Do the charges −1, −0.95 and 1.2 bind at masses 1, 0.8 and 4?

In the 3D continuum (ħ = 1), three particles with masses 1, 0.8 and 4 and charges −1, −0.95 and 1.2 have
H = p₁²/2 + 5p₂²/8 + p₃²/8 + 0.95/r₁₂ − 1.2/r₁₃ − 1.14/r₂₃.
E is the bottom of the spectrum at zero total momentum.

Final and intermediate bounds are rounded outwards (lower ones down, upper ones up), with their coefficients rounded in the safe direction and the masses around a fixed centre up. Percentages come from the printed numbers.

1. The threshold. The atom 13 has reduced mass 0.8 and energy −0.576 and the atom 23 has reduced mass 2/3 and energy −0.4332, so binding means E < −0.576. Far away, particle 2 feels −0.19/r, which guarantees some binding but not how much.

2. One exponential. Any state's mean energy bounds E from above. Put r₁₂ = x + y, r₁₃ = x + z, r₂₃ = y + z, with volume r₁₂r₁₃r₂₃ dx dy dz. For the weight exp(−αx − βy − γz), let Π = αβγ. In units of 1/Π³, the overlap (the integral of 1) is 2(α + β + γ)(αβ + αγ + βγ) − 4Π, and the integral of 1/r₁₂ is 2α²β² + (α + β + γ)Π. By parts, ψ = e^(−F) has ⟨p²⟩ = ⟨∇²F⟩/2. Between two exponentials with exponents a, b and a′, b′ at a particle, its p² gives (a + b)(a′ + b′) − (ab′ + a′b)(1 − cos θ), with θ the angle there, and the integral of 1 − cos θ₁ is 4α²(β + γ). Take ψ = exp(r₁₂/2 − 11r₁₃/2 − 5r₂₃/2).
ψ² has (α, β, γ) = (10, 4, 16), Π = 640 and overlap 2·30·264 − 4·640 = 13280. 1/r₁₂ gives 2·40² + 19200 = 22400, 1/r₁₃ gives 2·160² + 19200 = 70400 and 1/r₂₃ gives 2·64² + 19200 = 27392.
Then p₁² gives −(1/2)·22400 + (11/2)·70400 = 376000, p₂² gives −(1/2)·22400 + (5/2)·27392 = 57280 and p₃² gives (11/2)·70400 + (5/2)·27392 = 455680. The kinetic energy is (1/2)·376000 + (5/8)·57280 + (1/8)·455680 = 280760 and the net attraction is −0.95·22400 + 1.2·70400 + 1.14·27392 = 94426.88.
Multiplying the exponents by λ gives ⟨H⟩ ≤ 21.1416λ² − 7.11045λ. At λ ≈ 0.1682, E ≤ −7.11045²/(4·21.1416) ≤ −0.59785. That is 3.8% below −0.576.

3. Two exponentials. Take ψ = φ + 0.9χ, with φ = exp(−4r₁₃ − r₂₃) and χ = exp(r₁₂ − 3r₁₃ − 4r₂₃).
φ² has (α, β, γ) = (8, 2, 10), Π = 160 and overlap 2·20·116 − 4·160 = 4000. 1/r₁₂ gives 2·16² + 3200 = 3712, 1/r₁₃ gives 2·80² + 3200 = 16000 and 1/r₂₃ gives 2·20² + 3200 = 4000.
Then p₁² gives 4·16000 = 64000, p₂² gives 4000 and p₃² gives 4·16000 + 4000 = 68000. The kinetic energy is (1/2)·64000 + (5/8)·4000 + (1/8)·68000 = 43000 and the net attraction is −0.95·3712 + 1.2·16000 + 1.14·4000 = 20233.6.
φχ has (α, β, γ) = (6, 4, 12), Π = 288 and overlap 2·22·144 − 4·288 = 5184. 1/r₁₂ gives 2·24² + 6336 = 7488, 1/r₁₃ gives 2·72² + 6336 = 16704 and 1/r₂₃ gives 2·48² + 6336 = 10944. The three 1 − cos θ give 2304, 1152 and 5760.
Then p₁² gives 8·5184 + 4·2304 = 50688, p₂² gives 3·5184 + 1152 = 16704 and p₃² gives 35·5184 − 19·5760 = 72000. The kinetic energy is (1/2)·50688 + (5/8)·16704 + (1/8)·72000 = 44784 and the net attraction is −0.95·7488 + 1.2·16704 + 1.14·10944 = 25407.36.
χ² has (α, β, γ) = (4, 6, 14), Π = 336 and overlap 2·24·164 − 4·336 = 6528. 1/r₁₂ gives 2·24² + 8064 = 9216, 1/r₁₃ gives 2·56² + 8064 = 14336 and 1/r₂₃ gives 2·84² + 8064 = 22176.
Then p₁² gives −9216 + 3·14336 = 33792, p₂² gives −9216 + 4·22176 = 79488 and p₃² gives 3·14336 + 4·22176 = 131712. The kinetic energy is (1/2)·33792 + (5/8)·79488 + (1/8)·131712 = 83040 and the net attraction is −0.95·9216 + 1.2·14336 + 1.14·22176 = 33728.64.
Relative to φ², the other two have the weights 1.8·(5/9)³ = 25/81 and 0.81·(10/21)³ = 30/343. The sums are about 6170.96 for the norm, 64085.2 for the kinetic energy and 31025.4 for the attraction.
Multiplying the exponents by λ gives ⟨H⟩ ≤ 10.3850λ² − 5.02764λ. At λ ≈ 0.2421, E ≤ −5.02764²/(4·10.3850) ≤ −0.60850.

4. Bazley's lower bound. Since p₃² = (p₁ + p₂)² = 0.47p₁² − 47p₂²/53 + (100/53)(0.53p₁ + p₂)², the kinetic energy is at least that of masses 0.895 and 0.973 around a fixed centre. Without 0.95/r₁₂ the ground state is exp(−1.074r₁₃ − 1.10922r₂₃), at −0.6444 − 0.6322554 = −1.2766554, and the next level is 0.47419155 higher. The bare ground state has ⟨r₁₂⟩ = 3/2.148 + 3/2.21844 − (3·1.074² + 7·1.074·1.10922 + 3·1.10922²)/(2·2.18322³) ≤ 2.005, so by Cauchy–Schwarz 0.95/r₁₂ is at least 0.95/2.005 times its projector. That lifts this one state and leaves the next level where it is.
E ≥ −1.2766554 + min(0.95/2.005, 0.47419155) ≥ −0.80284.

Result: −0.80284 ≤ E ≤ −0.60850. The system is bound by at least 0.60850 − 0.576 = 0.0325, or about 5.6% of the atom's binding energy. A large basis gives −0.61214 (uncertified), so the proof finds about 90% of the binding.
Step 3's state has ⟨1/r₁₂⟩ ≤ 0.268, ⟨1/r₁₃⟩ ≈ 0.879 and ⟨1/r₂₃⟩ ≈ 0.366. So it stays below −0.576 while the coefficient of 1/r₁₂ is under 0.95 + 0.0325/0.268 ≥ 1.07.

Second case. Three particles with masses 1, 0.8 and 4 and charges −1, −1.05 and 1.2 have
H = p₁²/2 + 5p₂²/8 + p₃²/8 + 1.05/r₁₂ − 1.2/r₁₃ − 1.26/r₂₃.

1. The threshold. The atom 13 has reduced mass 0.8 and energy −0.576 and the atom 23 has reduced mass 2/3 and energy −0.5292, so binding means E < −0.576. Far away, particle 2 feels −0.21/r, which guarantees some binding but not how much.

2. One exponential. Take ψ = exp(r₁₂/2 − 7r₁₃/2 − 5r₂₃/2).
ψ² has (α, β, γ) = (6, 4, 12), Π = 288 and overlap 2·22·144 − 4·288 = 5184. 1/r₁₂ gives 2·24² + 6336 = 7488, 1/r₁₃ gives 2·72² + 6336 = 16704 and 1/r₂₃ gives 2·48² + 6336 = 10944.
Then p₁² gives −(1/2)·7488 + (7/2)·16704 = 54720, p₂² gives −(1/2)·7488 + (5/2)·10944 = 23616 and p₃² gives (7/2)·16704 + (5/2)·10944 = 85824. The kinetic energy is (1/2)·54720 + (5/8)·23616 + (1/8)·85824 = 52848 and the net attraction is −1.05·7488 + 1.2·16704 + 1.26·10944 = 25971.84.
Multiplying the exponents by λ gives ⟨H⟩ ≤ 10.1945λ² − 5.01λ. At λ ≈ 0.2457, E ≤ −5.01²/(4·10.1945) ≤ −0.61553. That is 6.9% below −0.576.

3. Two exponentials. Take ψ = φ + 0.9χ, with φ = exp(r₁₂ − 4r₁₃ − 6r₂₃) and χ = exp(−7r₁₃ − 2r₂₃).
φ² has (α, β, γ) = (6, 10, 20), Π = 1200 and overlap 2·36·380 − 4·1200 = 22560. 1/r₁₂ gives 2·60² + 43200 = 50400, 1/r₁₃ gives 2·120² + 43200 = 72000 and 1/r₂₃ gives 2·200² + 43200 = 123200.
Then p₁² gives −50400 + 4·72000 = 237600, p₂² gives −50400 + 6·123200 = 688800 and p₃² gives 4·72000 + 6·123200 = 1027200. The kinetic energy is (1/2)·237600 + (5/8)·688800 + (1/8)·1027200 = 677700 and the net attraction is −1.05·50400 + 1.2·72000 + 1.26·123200 = 188712.
φχ has (α, β, γ) = (10, 7, 19), Π = 1330 and overlap 2·36·393 − 4·1330 = 22976. 1/r₁₂ gives 2·70² + 47880 = 57680, 1/r₁₃ gives 2·190² + 47880 = 120080 and 1/r₂₃ gives 2·133² + 47880 = 83258. The three 1 − cos θ give 10400, 5684 and 24548.
Then p₁² gives 21·22976 + 7·10400 = 555296, p₂² gives 10·22976 + 2·5684 = 241128 and p₃² gives 90·22976 − 50·24548 = 840440. The kinetic energy is (1/2)·555296 + (5/8)·241128 + (1/8)·840440 = 533408 and the net attraction is −1.05·57680 + 1.2·120080 + 1.26·83258 = 188437.08.
χ² has (α, β, γ) = (14, 4, 18), Π = 1008 and overlap 2·36·380 − 4·1008 = 23328. 1/r₁₂ gives 2·56² + 36288 = 42560, 1/r₁₃ gives 2·252² + 36288 = 163296 and 1/r₂₃ gives 2·72² + 36288 = 46656.
Then p₁² gives 7·163296 = 1143072, p₂² gives 2·46656 = 93312 and p₃² gives 7·163296 + 2·46656 = 1236384. The kinetic energy is (1/2)·1143072 + (5/8)·93312 + (1/8)·1236384 = 784404 and the net attraction is −1.05·42560 + 1.2·163296 + 1.26·46656 = 210053.76.
Relative to φ², the other two have the weights 1.8·(120/133)³ ≈ 1.322091 and 0.81·(25/21)³ ≈ 1.366618. The sums are about 84816.8 for the norm, 2454890 for the kinetic energy and 724906 for the attraction.
Multiplying the exponents by λ gives ⟨H⟩ ≤ 28.9435λ² − 8.54672λ. At λ ≈ 0.1476, E ≤ −8.54672²/(4·28.9435) ≤ −0.63093.

4. Bazley's lower bound. Since p₃² = (p₁ + p₂)² = 0.24p₁² − 6p₂²/19 + (25/19)(0.76p₁ + p₂)², the kinetic energy is at least that of masses 0.944 and 0.854 around a fixed centre. Without 1.05/r₁₂ the ground state is exp(−1.1328r₁₃ − 1.07604r₂₃), at −0.67968 − 0.6779052 = −1.3575852, and the next level is 0.5084289 higher. The bare ground state has ⟨r₁₂⟩ = 3/2.2656 + 3/2.15208 − (3·1.1328² + 7·1.1328·1.07604 + 3·1.07604²)/(2·2.20884³) ≤ 1.983, so by Cauchy–Schwarz 1.05/r₁₂ is at least 1.05/1.983 times its projector.
E ≥ −1.3575852 + min(1.05/1.983, 0.5084289) ≥ −0.84916.

Result: −0.84916 ≤ E ≤ −0.63093. The system is bound by at least 0.63093 − 0.576 = 0.05493, or about 9.5% of the atom's binding energy. A large basis gives −0.63679 (uncertified), so the proof finds about 90% of the binding.
Step 3's state has ⟨1/r₁₂⟩ ≤ 0.322, ⟨1/r₁₃⟩ ≈ 0.790 and ⟨1/r₂₃⟩ ≈ 0.517. So it stays below −0.576 while the coefficient of 1/r₁₂ is under 1.05 + 0.05493/0.322 ≥ 1.22.